A particle in a convex triangle

The vertices are A(0, 0), B(4, 2) and C(1, 2). Bound the lowest eigenvalue λ of the continuum −∇² with hard walls.

Bounds are rounded outwards (lower ones down, upper ones up), and mean energies are rounded up. Gaps come from the printed bounds.

Each side has a linear function d that vanishes on it, and a point's distance from it is d/|∇d|.

side | function | length | value at (3/2, 3/2) | length/distance
AB | d₁ = 2y − x | 2√5 | 3/2 | 20/3
BC | d₂ = 2 − y | 3 | 1/2 | 6
CA | d₃ = 2x − y | √5 | 3/2 | 10/3

The area is S = 3, the perimeter P = 9.7082, and the last column adds up to Q = 16.000. As 2d₁ + 3d₂ + d₃ = 6, the inradius is R ≤ 6/(2√5 + 3 + √5) ≤ 0.6181. With j = 2.4048255… the first zero of J₀, the classical inequalities for convex regions give:

name | inequality | bound
Hersch | λ ≥ (π/2R)² | 6.458
Makai | λ ≥ (πP/4S)² | 6.459
Faber–Krahn | λ ≥ πj²/S | 6.056
Pólya–Szegő | λ ≤ j²Q/2S | 15.43
Pólya | λ ≤ (πP/2S)² | 25.84

Next, |∇ψ|² = (1/2)(∂xψ − ∂yψ)² + (1/2)(∂xψ + ∂yψ)². The longest chords in these directions are 1×(1, −1) (between C and (2, 1)) and 2×(1, 1) (between A and (2, 2)). On a chord t×v, the squared derivative along v costs at least π²/t², so λ ≥ π²(1/2 + 1/8) ≥ 6.168.

Barta's bound is the infimum of −∇²φ/φ for a positive φ. With φ = d₁ d₂^0.7 d₃^0.6 that ratio is

0.21/d₂² + 1.2/d₃² + 2.8/(d₁d₂) + 4.8/(d₁d₃) − 0.84/(d₂d₃).

Exact Bernstein coefficients on 19 triangles show it to be at least 5.95. At (1.4, 1.4), where d = (1.4, 0.6, 1.4), it is 5.978. This bound is below Makai's.

Crouzeix–Raviart elements prove λ₂ ≥ 17.3, so Temple's bound is mean − variance/(17.3 − mean). The trial states are d₁d₂d₃ times a polynomial. The mean energy and variance below belong to the polynomial that is best for Temple, and Rayleigh's upper bound has its own.

degree | terms | mean | variance | Temple | Rayleigh | gap/Rayleigh | time
0 | 1 | 13.23 | 153 | no bound | 13.23 | – | 4 ms
1 | 3 | 11.502 | 61.56 | 0.88 | 11.45 | 92% | 4 ms
2 | 6 | 10.975 | 19.9 | 7.82 | 10.59 | 26% | 6 ms
4 | 15 | 10.39393 | 4.033 | 9.80 | 10.22 | 4.1% | 10 ms
6 | 28 | 10.294 | 1.68 | 10.05 | 10.19 | 1.4% | 20 ms
8 | 45 | 10.275 | 1.174 | 10.107 | 10.182 | 0.74% | 30 ms

Lehmann–Goerisch with 481 quintic finite-element functions gives 10.18084 ≤ λ ≤ 10.18086. At C, with 116.6°, ψ grows as r^1.54, but these polynomials as r².